A sum of squares for spinless fermions on an open chain of seven sites

The c are fermion operators, and n = c†c. There are N particles. Enclose the lowest eigenvalue E₀ of
  (a) H = −2n₁n₂ − n₂n₃ − 2n₃n₄ − 2n₄n₅ − n₅n₆ − 2n₆n₇ − (c†₁c₂ + c†₂c₃ + 3c†₃c₄ + 3c†₄c₅ + c†₅c₆ + c†₆c₇ + h.c.); N = 2
  (b) H = 3n₁n₂ + 3n₂n₃ + 3n₃n₄ + 3n₄n₅ + 3n₅n₆ + 3n₆n₇ − (3c†₁c₂ + c†₂c₃ + c†₃c₄ + c†₄c₅ + c†₅c₆ + 3c†₆c₇ + h.c.); N = 2

Bounds are rounded outwards (lower ones down, upper ones up). Unless stated otherwise, percentages come from the rounded numbers as printed.

(a) The aim is to write the energy as a constant plus squares A†A, whose means cannot be negative. H is unchanged by complex conjugation and the site permutation (1 7)(2 6)(3 5). Average the ground state over the group that these generate, and write ≃ between operators that then have equal means. Then H ≃ −4c†₁c₂ − 4c†₂c₃ − 12c†₃c₄ − 4n₁n₂ − 2n₂n₃ − 4n₃n₄. Take
  A₁ = 2c₁ − c₂ + n₁c₂ − 2n₂c₁
    A₁†A₁ = 4n₁ + n₂ − 5n₁n₂ − (2c†₁c₂ + h.c.) ≃ 4n₁ + n₂ − 4c†₁c₂ − 5n₁n₂
  A₂ = 2n₃ − 3c†₃c₂ (a G condition, as squares of one-body operators are called)
    A₂†A₂ = 9n₂ + 4n₃ − 9n₂n₃ − (6c†₂c₃ + h.c.) ≃ 9n₂ + 4n₃ − 12c†₂c₃ − 9n₂n₃
  A₃ = 7 − 6n₃ + n₄ − 10c†₄c₃ − 5c†₅c₄ + 3n₄n₅
    A₃†A₃ = 49 + 52n₃ + 40n₄ − 112n₃n₄ + 32n₄n₅ − 36n₃n₄n₅ − (80c†₃c₄ + 35c†₄c₅ − 30n₃c†₄c₅ + 30n₅c†₃c₄ + h.c.) ≃ 49 + 52n₃ + 40n₄ − 230c†₃c₄ − 80n₃n₄ − 36n₃n₄n₅
  (Σn − 2) ≃ −2 + 2n₁ + 2n₂ + 2n₃ + n₄, whose mean is 0
Let W = 60A₁†A₁ + 20A₂†A₂ + 3A₃†A₃ − 120(Σn − 2), and compare it with the energy term by term:
operator | coefficient in W | in 60H
c†₁c₂ | 60·(−4) = −240 | −240
c†₂c₃ | 20·(−12) = −240 | −240
c†₃c₄ | 3·(−230) = −690 | −720
n₁n₂ | 60·(−5) = −300 | −240
n₂n₃ | 20·(−9) = −180 | −120
n₃n₄ | 3·(−80) = −240 | −240
n₁ | 60·4 − 120·2 = 0 | 0
n₂ | 60 + 20·9 − 120·2 = 0 | 0
n₃ | 20·4 + 3·52 − 120·2 = −4 | 0
n₄ | 3·40 − 120 = 0 | 0
n₃n₄n₅ | 3·(−36) = −108 | 0
1 | 3·49 − 120·(−2) = 387 | 0
So 60H ≃ W − 387 + 4n₃ − 30c†₃c₄ + 60n₁n₂ + 60n₂n₃ + 108n₃n₄n₅. As ⟨W⟩ ≥ 0 and products of n's have means in [0, 1] and the other terms in [−½, ½], E₀ ≥ (−387 − 15)/60 = −67/10 = −6.7.

For an upper bound, fill the orthogonal orbitals (1, 2, 3, 1, −1, −2, −1) and (0, 0, 1, 3, 3, 1, 1). Then γᵢⱼ = ⟨c†ᵢcⱼ⟩ is the sum of vᵢvⱼ/|v|² over the orbitals v, so γ₁₁ = 1/21, γ₂₂ = 4/21, γ₃₃ = γ₄₄ = γ₅₅ = 10/21, γ₆₆ = γ₅₆ = 5/21, γ₇₇ = γ₁₂ = 2/21, γ₂₃ = γ₃₄ = 2/7, γ₄₅ = 8/21, γ₆₇ = 1/7. By Wick's theorem, ⟨nᵢnⱼ⟩ = γᵢᵢγⱼⱼ − γᵢⱼ², so ⟨n₁n₂⟩ = 0, ⟨n₂n₃⟩ = 4/441, ⟨n₃n₄⟩ = 64/441, ⟨n₄n₅⟩ = 4/49, ⟨n₅n₆⟩ = 25/441, ⟨n₆n₇⟩ = 1/441. This gives −2·(2/21) − 8·(2/7) − 6·(8/21) − 2·(5/21) − 2·(1/7) = −116/21 from the hopping and −4/441 − 2·(64/441) − 2·(4/49) − 25/441 − 2·(1/441) = −11/21 from the interaction. So ⟨H⟩ = −127/21 ≤ −6.0476.

Hence −6.7 ≤ E₀ ≤ −6.0476, a gap of 12% of the energy that the trial state gains by hopping (5.524). Numerically (uncertified) E₀ ≈ −6.2603, so the lower bound has 67% of the slack. Of the unrounded lower bound's slack in the ground state, in shares rounded to add up, the squares in turn hold under 1%, 21%, 45%, and the leftover terms 34%.

(b) Average as before. Then H ≃ −12c†₁c₂ − 4c†₂c₃ − 4c†₃c₄ + 6n₁n₂ + 6n₂n₃ + 6n₃n₄. Take
  A₁ = 10n₁c†₂ + 9n₂c†₁
    A₁†A₁ = 100n₁ + 81n₂ − 181n₁n₂ − (90c†₁c₂ + h.c.) ≃ 100n₁ + 81n₂ − 180c†₁c₂ − 181n₁n₂
  A₂ = n₂ − 2c†₂c₃ (a G condition)
    A₂†A₂ = n₂ + 4n₃ − 4n₂n₃ − (2c†₂c₃ + h.c.) ≃ n₂ + 4n₃ − 4c†₂c₃ − 4n₂n₃
  A₃ = n₅ − c†₅c₄ (a G condition)
    A₃†A₃ = n₄ + n₅ − n₄n₅ − (c†₄c₅ + h.c.) ≃ n₃ + n₄ − 2c†₃c₄ − n₃n₄
  (Σn − 2) ≃ −2 + 2n₁ + 2n₂ + 2n₃ + n₄, whose mean is 0
Let W = A₁†A₁ + 16A₂†A₂ + 32A₃†A₃ − 50(Σn − 2):
operator | in W | in 16H
c†₁c₂ | −180 | −192
c†₂c₃ | 16·(−4) = −64 | −64
c†₃c₄ | 32·(−2) = −64 | −64
n₁n₂ | −181 | 96
n₂n₃ | 16·(−4) = −64 | 96
n₃n₄ | 32·(−1) = −32 | 96
n₂ | 81 + 16 − 50·2 = −3 | 0
n₁ | 100 − 50·2 = 0 | 0
n₃ | 16·4 + 32 − 50·2 = −4 | 0
n₄ | 32 − 50 = −18 | 0
1 | −50·(−2) = 100 | 0
So 16H ≃ W − 100 + 3n₂ + 4n₃ + 18n₄ − 12c†₁c₂ + 277n₁n₂ + 160n₂n₃ + 128n₃n₄. Thus E₀ ≥ (−100 − 6)/16 = −53/8 = −6.625.

For an upper bound, take the product (unnormalized; a ket lists its sites' occupations, and its own creation operators stand in the order of those sites):
  3|100⟩ + 3|010⟩ + |001⟩ on sites 1, 2 and 3, with ⟨c†₁c₂⟩ = 9/19, ⟨c†₂c₃⟩ = 3/19, ⟨n₁n₂⟩ = ⟨n₂n₃⟩ = 0, ⟨n₃⟩ = 1/19
  |0100⟩ + 3|0010⟩ + 3|0001⟩ on sites 4, 5, 6 and 7, with ⟨c†₄c₅⟩ = ⟨n₄⟩ = ⟨n₄n₅⟩ = ⟨n₅n₆⟩ = ⟨n₆n₇⟩ = 0, ⟨c†₅c₆⟩ = 3/19, ⟨c†₆c₇⟩ = 9/19
The blocks are created one after another. Between two of them, hopping has mean 0, and densities are independent. This gives −12·(9/19) − 4·(3/19) = −120/19 from the hopping and 0 from the interaction. So ⟨H⟩ = −120/19 ≤ −6.3157.

Hence −6.625 ≤ E₀ ≤ −6.3157, a gap of 4.9% of the energy that the trial state gains by hopping (6.316). Numerically E₀ ≈ −6.3602, so the lower bound has 86% of the slack. The squares hold 2%, 18%, 24%, and the leftover terms 56%.